Certified bond orders and charges of a five-site piece of the square lattice in the Hubbard model

The sites, with one orbital each, lie on a square grid:

 1   2   3
 4   5

The five nearest-neighbour bonds are 1–2–3, 4–5, 1–4 and 2–5. The Hamiltonian is H = −Σ tᵢⱼhᵢⱼ + U Σ nᵢ↑nᵢ↓, where hᵢⱼ = Σσ (c†ᵢσ cⱼσ + h.c.) hops along a bond. The hopping tᵢⱼ is 0.3 on the diagonals 1–5, 2–4 and 3–5, and 1 on the other bonds, with U = 1.

Consider the lowest state of this finite lattice model with four electrons and total spin S = Sᶻ = 0, or the equal mixture if there are several. We bound its expectation values of 12 local operators X, such as h₂₃, n₃, n₅↑n₅↓ and S₂·S₃. A bond's order is ⟨hᵢⱼ⟩/2.

Bounds are rounded outwards (lower ones down, upper ones up). Ratios and percentages come from the printed numbers.

The one-electron levels are −2.487, −0.501, 0.300, 0.895 and 1.793, so four free electrons close a shell below a gap of 0.801. Site by site, the frontier orbitals are (0.32, −0.37, −0.71, 0.51, 0.05) at −0.501 and (0.68, 0.20, 0, −0.20, −0.68) at 0.300. A numerical eigenvector of spin 0 over 100 determinants shows that the lowest singlet has ⟨H⟩ ≤ −5.2006, against −5.1155 for the best determinant found, a correlation energy of 0.0851. So that singlet's ⟨X⟩ lies between the least and greatest values over all moments that obey its ceiling on ⟨H⟩, make ⟨A†B⟩ a positive semidefinite matrix, and have ⟨A†Z⟩ = 0 for Z = Σnᵢ − 4 and the total Sᶻ and S⁺. They are also invariant under spin rotations. A and B run over 1, cᵢσ, nᵢ, nᵢ↑nᵢ↓, cᵢ↑cᵢ↓ and the spins Sᵢ and the families below, together with adjoints, spin-rotated images and i ↔ j.

level | added | moments | ⟨H⟩ ≥ | room under the ceiling | room/correlation energy | seconds for all X
1 | nᵢ↓cᵢ↑ on the 5 sites | 110 | −5.2840 | 0.0834 | 98% | 0.6
2 | Sᶻᵢcⱼ↑ + S⁻ᵢcⱼ↓ on the 5 nearest-neighbour bonds | 204 | −5.2216 | 0.0210 | 25% | 1.2
3 | Sᶻᵢcₖ↑ + S⁻ᵢcₖ↓ on the 4 pairs i, k two bonds apart; c†ᵢσ cⱼσ′ and cᵢσ cⱼσ′ on the 5 nearest-neighbour bonds; c†ⱼ↓cᵢ↑cᵢ↓ on the 5 nearest-neighbour bonds | 476 | −5.2022 | 0.0016 | 1.9% | 5.5
4 | stationarity conditions, ⟨[H, A†B]⟩ = 0, true of any eigenstate, for A and B of the form cᵢ↑ or nᵢ↓cᵢ↑ | 493 | −5.2021 | 0.0015 | 1.8% | 5.5

Each end of each interval on ⟨X⟩ has its own verified certificate.

X | free electrons | level 1 | level 2 | level 3 | level 4 | trial state
h₁₂ | 0.511 | [0.13, 0.95] | [0.26, 0.67] | [0.3868, 0.4892] | [0.4256, 0.4519] | 0.4374
h₁₄ | 1.447 | [0.96, 1.69] | [1.26, 1.60] | [1.4209, 1.5050] | [1.4521, 1.4729] | 1.4650
h₂₃ | 1.638 | [1.15, 1.77] | [1.41, 1.70] | [1.5543, 1.6273] | [1.5816, 1.6021] | 1.5946
h₂₅ | 0.966 | [0.58, 1.34] | [0.82, 1.21] | [0.9790, 1.0802] | [1.0176, 1.0412] | 1.0288
h₄₅ | 0.957 | [0.51, 1.33] | [0.69, 1.11] | [0.8448, 0.9569] | [0.8911, 0.9132] | 0.9025
h₂₃ − h₁₂ | 1.127 | [0.35, 1.50] | [0.83, 1.36] | [1.0884, 1.2182] | [1.1348, 1.1710] | 1.1572
n₃ | 1.149 | [0.73, 1.27] | [0.91, 1.19] | [1.0276, 1.0977] | [1.0571, 1.0676] | 1.0640
n₅ | 0.471 | [0.35, 0.84] | [0.419, 0.618] | [0.4787, 0.5300] | [0.5012, 0.5083] | 0.5033
n₃↑n₃↓ | 0.330 | [0.02, 0.36] | [0.140, 0.305] | [0.2084, 0.2520] | [0.2245, 0.2356] | 0.2313
n₅↑n₅↓ | 0.055 | [0.008, 0.132] | [0.023, 0.080] | [0.0423, 0.0574] | [0.0483, 0.0516] | 0.0499
S₁·S₂ | −0.025 | [−0.54, 0.54] | [−0.094, 0.021] | [−0.0300, −0.0084] | [−0.0280, −0.0108] | −0.0179
S₂·S₃ | −0.252 | [−0.57, 0.57] | [−0.374, −0.226] | [−0.3229, −0.2875] | [−0.3092, −0.3007] | −0.3057

Level 1 proves that ⟨h₂₃⟩ > ⟨h₁₂⟩. Level 3 proves that the interaction lowers ⟨S₂·S₃⟩. Subtracting level 4's intervals of h₂₃ and h₁₂ would give [1.1297, 1.1765], 1.29 times as wide as bounding the difference itself. Stationarity narrows the intervals by 20% for S₁·S₂ up to 86% for n₅.

A worse trial state raises the ceiling. At level 3 the interval for h₁₂ then grows like this:

ceiling raised by | room | interval | width/√room
0 | 0.0016 | [0.3868, 0.4892] | 2.6
0.002 | 0.0036 | [0.3600, 0.5164] | 2.6
0.005 | 0.0066 | [0.3319, 0.5450] | 2.6
0.02 | 0.0216 | [0.2460, 0.6339] | 2.6

From the first row to the third, the width goes as the room to the power 0.52, near the ½ expected if the least energy at fixed ⟨X⟩ is quadratic in ⟨X⟩.